Freezing one spin at a time: a lower bound for an acyclic C₁₄H₁₆ dianion in the Hubbard model

The neutral parent is C₁₄H₁₆, with the SMILES [CH2]C(=C)C(C=C([CH2])C(=C)C=C)=CC=C. Its 14 carbons, numbered in that order, have one π orbital each, and the 13 bonds are 1–2–3, 4–5–6–7, 8–9, 10–11, 12–13–14, 2–4, 4–12, 6–8 and 8–10. The Hamiltonian is H = −t Σ hᵢⱼ + U Σ nᵢ↑nᵢ↓, where hᵢⱼ = Σσ (c†ᵢσ cⱼσ + h.c.) hops along a bond. Here t = 1 and U = 1, so energies are in units of t.

We bound E₀, the lowest energy of this finite lattice model with 16 π electrons, from below using only 14×14 matrices.

Bounds are rounded outwards (lower ones down, upper ones up), unless marked “about”. Gaps and percentages come from the printed numbers.

The Hückel levels are ±2.222, ±1.932, ±1.414, ±1.240, ±0.726, ±0.518 and 0 (twice), so 16 free electrons close a shell below a gap of 0.518. Minimizing the one-body part and the interaction separately gives about −14.10. From above, the best determinant found gives −11.4303 and a matrix-product state of bond dimension 200 gives E₀ ≤ −11.7013, a correlation energy of 0.2710.

Every multiplet has a state with eight electrons of each spin. Write H = H↑ + H↓, where H↑ has the up spins' one-body terms and half of the interaction. The down electrons don't move in H↑ (a Falicov–Kimball model), so its minimum is found by freezing them on eight atoms, raising those by 0.5, and filling the lowest eight levels. H↓ has the same minimum. There are 3,003 patterns, in 2,211 symmetry classes, and all were bounded in interval arithmetic in 0.2 s. These are the lowest eight and the highest two. A bond is cut if just one of its ends holds a frozen electron.

frozen on | equivalent patterns | bonds cut | moving electrons there | energy ≥
{2, 4, 6, 8, 9, 10, 11, 13} | 1 | 8 | 3.62 | −6.1466
{2, 4, 5, 6, 8, 9, 10, 13} | 1 | 7 | 3.61 | −6.1208
{2, 4, 6, 8, 9, 10, 12, 13} | 1 | 7 | 3.62 | −6.1197
{2, 4, 6, 7, 8, 10, 11, 13} | 1 | 8 | 3.64 | −6.1136
{2, 4, 6, 8, 9, 10, 13, 14} | 1 | 8 | 3.65 | −6.1118
{2, 4, 6, 7, 8, 9, 10, 13} | 1 | 8 | 3.67 | −6.1088
{2, 4, 5, 6, 8, 10, 11, 13} | 1 | 7 | 3.66 | −6.1083
{2, 4, 5, 6, 8, 9, 11, 13} | 1 | 8 | 3.66 | −6.1075
{1, 3, 5, 6, 7, 12, 13, 14} | 1 | 5 | 4.80 | −5.6002
{1, 3, 4, 5, 7, 12, 13, 14} | 1 | 5 | 4.81 | −5.5997

With {2, 4, 6, 8, 9, 10, 11, 13} frozen, the filled levels are −1.903, −1.541, −1.186, −0.911, −0.500, −0.106 and 0 (twice), and the next is 0.834. Before rounding, the filled levels add up to the table's first energy, so E₀ ≥ 2×(−6.1466) = −12.2932. That closes 75% of the distance from −14.10 to the upper bound and leaves 218% of the correlation energy.

Nothing yet makes the frozen and the moving electrons share one density, as the two spins do at Sᶻ = 0 in any multiplet. Adding Σ wᵢ(nᵢ↑ − nᵢ↓) to H↑ and subtracting it from H↓ leaves H unchanged, and keeps the halves mirror images. A moving electron now pays wᵢ and a frozen one −wᵢ. The table gives mean densities per spin and atom for the pattern above, each rounded on its own, and tuned values of w, with w₁ = 0.

equivalent atoms | frozen | moving | trial state | w
1, 3 | 0 | 0.78 | 0.73 | 0
2 | 1 | 0.43 | 0.54 | −0.12
4 | 1 | 0.41 | 0.52 | −0.13
5 | 0 | 0.68 | 0.62 | −0.07
6 | 1 | 0.42 | 0.52 | −0.12
7 | 0 | 0.73 | 0.60 | −0.05
8 | 1 | 0.51 | 0.50 | −0.12
9 | 1 | 0.46 | 0.51 | −0.1
10 | 1 | 0.50 | 0.50 | −0.12
11 | 1 | 0.50 | 0.50 | −0.11
12 | 0 | 0.68 | 0.62 | −0.07
13 | 1 | 0.40 | 0.52 | −0.12
14 | 0 | 0.72 | 0.60 | −0.06

lowest patterns now | bonds cut | filled levels' sum ≥ | Σw over the pattern | energy ≥
{1, 2, 5, 7, 8, 11, 12, 13} | 11 | −6.5557 | −0.66 | −5.8957
{1, 2, 5, 7, 8, 11, 12, 14} | 12 | −6.4946 | −0.6 | −5.8946
{1, 2, 5, 6, 7, 8, 11, 13} | 8 | −6.6031 | −0.71 | −5.8931
{1, 2, 5, 7, 8, 9, 11, 13} | 10 | −6.5828 | −0.69 | −5.8928
{1, 2, 5, 6, 9, 10, 12, 14} | 11 | −6.5526 | −0.66 | −5.8926
{1, 2, 5, 6, 7, 9, 10, 13} | 9 | −6.5925 | −0.7 | −5.8925

So E₀ ≥ 2×(−5.8957) = −11.7914, and the gap shrinks by 85%, to 33% of the correlation energy. For other U and electron numbers N the same steps give:

U | N | a lowest pattern at w = 0 | bonds cut | E₀ ≥ | with tuned w | E₀ ≤ (determinant)
−4 | 16 | {1, 3, 5, 7, 8, 11, 12, 14} | 12 | −40.393 | −40.100 | −37.730
0.5 | 16 | {2, 4, 6, 8, 9, 10, 11, 13} | 8 | −14.151 | −13.859 | −13.763
2 | 16 | {2, 4, 5, 6, 8, 9, 10, 13} | 7 | −8.845 | −8.156 | −6.859
4 | 16 | {2, 4, 5, 6, 8, 9, 10, 13} | 7 | −3.018 | −2.139 | 0.351
8 | 16 | {2, 4, 5, 6, 8, 9, 10, 13} | 7 | 6.722 | 7.679 | 10.739
16 | 16 | {2, 4, 5, 6, 8, 9, 10, 12} | 5 | 23.765 | 24.615 | 27.617
1 | 14 | {1, 3, 4, 6, 9, 10, 13} | 13 | −13.455 | −13.455 | −12.831
1 | 18 | {2, 4, 5, 6, 8, 10, 11, 12, 13} | 5 | −10.074 | −9.495 | −9.161